Bounding H² instead of H: five Pauli strings on two qubits

Each site has a spin ½ with Pauli matrices X, Y, Z, and a string is a product of these. Enclose the lowest eigenvalue E₀ of
  (a) H = 2X₁X₂ + 4Z₁X₂ + 2Y₁X₂ + 3X₁Z₂ − Y₁Z₂
  (b) H = −2X₁X₂ + Z₁X₂ − 2Y₁X₂ − X₁Z₂ + 2Y₁Z₂
  (c) H = X₁X₂ − Z₁X₂ + 3Y₁X₂ − 3X₁Z₂ + 2Y₁Z₂
  (d) H = −4X₁X₂ + 3Z₁X₂ + 3Y₁X₂ + 3X₁Z₂ − Y₁Z₂

Bounds are rounded outwards (lower ones down, upper ones up). Percentages come from the rounded numbers as printed.

(a) A sum Σ aP of mutually anticommuting strings squares to Σ a², so it is at least −√(Σ a²). Splitting the terms into such groups,
  2X₁X₂ + 4Z₁X₂ + 2Y₁X₂ ≥ −√(4 + 16 + 4) = −2√6
  3X₁Z₂ − Y₁Z₂ ≥ −√(9 + 1) = −√10
and E₀ ≥ −2√6 − √10 ≥ −8.0613.

In H², only commuting pairs leave cross terms:
  2(2X₁X₂)(−Y₁Z₂) = −4Z₁Y₂
  2(4Z₁X₂)(3X₁Z₂) = 24Y₁Y₂
  2(4Z₁X₂)(−Y₁Z₂) = 8X₁Y₂
  2(2Y₁X₂)(3X₁Z₂) = −12Z₁Y₂
So H² = 34 − 16Z₁Y₂ + 24Y₁Y₂ + 8X₁Y₂.

Grouping again,
  8X₁Y₂ − 16Z₁Y₂ + 24Y₁Y₂ ≤ √(64 + 256 + 576) = 8√14
Thus H² ≤ 34 + 8√14 and E₀ ≥ −7.9959.

For an upper bound, take the state (unnormalized, with Z = 1 on ↑):
  6|↑↑⟩ + (−4 − 3i)|↑↓⟩ + (−5 + 2i)|↓↑⟩ + (−6 − i)|↓↓⟩ on sites 1 and 2, with ⟨X₁X₂⟩ = −44/127, ⟨X₁Z₂⟩ = −114/127, ⟨Y₁X₂⟩ = −58/127, ⟨Y₁Z₂⟩ = 52/127, ⟨Z₁X₂⟩ = −104/127
This gives ⟨H⟩ = 2·(−44/127) + 4·(−104/127) + 2·(−58/127) + 3·(−114/127) − 52/127 = −1014/127 ≤ −7.9842.

Hence −7.9959 ≤ E₀ ≤ −7.9842, a gap of 0.15% of the trial energy's depth below the spectrum's mean (at 0). Numerically (uncertified) E₀ ≈ −7.9958, so the upper bound has over 99% of the slack.

(b) Grouping the terms,
  −2X₁X₂ + Z₁X₂ − 2Y₁X₂ ≥ −√(4 + 1 + 4) = −3
  −X₁Z₂ + 2Y₁Z₂ ≥ −√(1 + 4) = −√5
and E₀ ≥ −3 − √5 ≥ −5.2361.

The cross terms are
  2(−2X₁X₂)(2Y₁Z₂) = −8Z₁Y₂
  2(Z₁X₂)(−X₁Z₂) = −2Y₁Y₂
  2(Z₁X₂)(2Y₁Z₂) = −4X₁Y₂
  2(−2Y₁X₂)(−X₁Z₂) = −4Z₁Y₂
So H² = 14 − 12Z₁Y₂ − 2Y₁Y₂ − 4X₁Y₂.

Grouping again,
  −4X₁Y₂ − 12Z₁Y₂ − 2Y₁Y₂ ≤ √(16 + 144 + 4) = 2√41
Thus H² ≤ 14 + 2√41 and E₀ ≥ −5.1775.

For an upper bound, take the state:
  (4 + 5i)|↑↑⟩ + (4 − 6i)|↑↓⟩ + 7|↓↑⟩ + (2 + 6i)|↓↓⟩ on sites 1 and 2, with ⟨X₁X₂⟩ = 66/91, ⟨X₁Z₂⟩ = ⟨Y₁X₂⟩ = 8/13, ⟨Y₁Z₂⟩ = −71/91, ⟨Z₁X₂⟩ = −4/13
This gives ⟨H⟩ = −2·(66/91) − 4/13 − 2·(8/13) − 8/13 + 2·(−71/91) = −470/91 ≤ −5.1648.

Hence −5.1775 ≤ E₀ ≤ −5.1648, a gap of 0.25% of the trial energy's depth below the spectrum's mean (at 0). Numerically E₀ ≈ −5.17748, so the upper bound has over 99% of the slack.

(c) Grouping the terms,
  X₁X₂ − Z₁X₂ + 3Y₁X₂ ≥ −√(1 + 1 + 9) = −√11
  −3X₁Z₂ + 2Y₁Z₂ ≥ −√(9 + 4) = −√13
and E₀ ≥ −√11 − √13 ≥ −6.9222.

The cross terms are
  2(X₁X₂)(2Y₁Z₂) = 4Z₁Y₂
  2(−Z₁X₂)(−3X₁Z₂) = 6Y₁Y₂
  2(−Z₁X₂)(2Y₁Z₂) = 4X₁Y₂
  2(3Y₁X₂)(−3X₁Z₂) = 18Z₁Y₂
So H² = 24 + 22Z₁Y₂ + 6Y₁Y₂ + 4X₁Y₂.

Grouping again,
  4X₁Y₂ + 22Z₁Y₂ + 6Y₁Y₂ ≤ √(16 + 484 + 36) = 2√134
Thus H² ≤ 24 + 2√134 and E₀ ≥ −6.8668.

For an upper bound, take the state:
  (6 + 3i)|↑↑⟩ + (−1 + 7i)|↑↓⟩ + 7|↓↑⟩ + (−2 − 6i)|↓↓⟩ on sites 1 and 2, with ⟨X₁X₂⟩ = −37/92, ⟨X₁Z₂⟩ = 41/46, ⟨Y₁X₂⟩ = −79/92, ⟨Y₁Z₂⟩ = −41/92, ⟨Z₁X₂⟩ = 29/92
This gives ⟨H⟩ = −37/92 − 29/92 + 3·(−79/92) − 3·(41/46) + 2·(−41/92) = −631/92 ≤ −6.8586.

Hence −6.8668 ≤ E₀ ≤ −6.8586, a gap of 0.12% of the trial energy's depth below the spectrum's mean (at 0). Numerically E₀ ≈ −6.86671, so the upper bound has 99% of the slack.

(d) Grouping the terms,
  −4X₁X₂ + 3Z₁X₂ + 3Y₁X₂ ≥ −√(16 + 9 + 9) = −√34
  3X₁Z₂ − Y₁Z₂ ≥ −√(9 + 1) = −√10
and E₀ ≥ −√10 − √34 ≥ −8.9933.

The cross terms are
  2(−4X₁X₂)(−Y₁Z₂) = 8Z₁Y₂
  2(3Z₁X₂)(3X₁Z₂) = 18Y₁Y₂
  2(3Z₁X₂)(−Y₁Z₂) = 6X₁Y₂
  2(3Y₁X₂)(3X₁Z₂) = −18Z₁Y₂
So H² = 44 − 10Z₁Y₂ + 18Y₁Y₂ + 6X₁Y₂.

Grouping again,
  6X₁Y₂ − 10Z₁Y₂ + 18Y₁Y₂ ≤ √(36 + 100 + 324) = 2√115
Thus H² ≤ 44 + 2√115 and E₀ ≥ −8.09.

For an upper bound, take the state:
  4|↑↑⟩ + (−6 − 4i)|↑↓⟩ − 7|↓↑⟩ + (−3 − 2i)|↓↓⟩ on sites 1 and 2, with ⟨X₁X₂⟩ = 6/13, ⟨X₁Z₂⟩ = −54/65, ⟨Y₁X₂⟩ = −36/65, ⟨Y₁Z₂⟩ = 0, ⟨Z₁X₂⟩ = −9/13
This gives ⟨H⟩ = −4·(6/13) + 3·(−9/13) + 3·(−36/65) + 3·(−54/65) = −105/13 ≤ −8.0769.

Hence −8.09 ≤ E₀ ≤ −8.0769, a gap of 0.16% of the trial energy's depth below the spectrum's mean (at 0). Numerically E₀ ≈ −8.08997, so the upper bound has over 99% of the slack.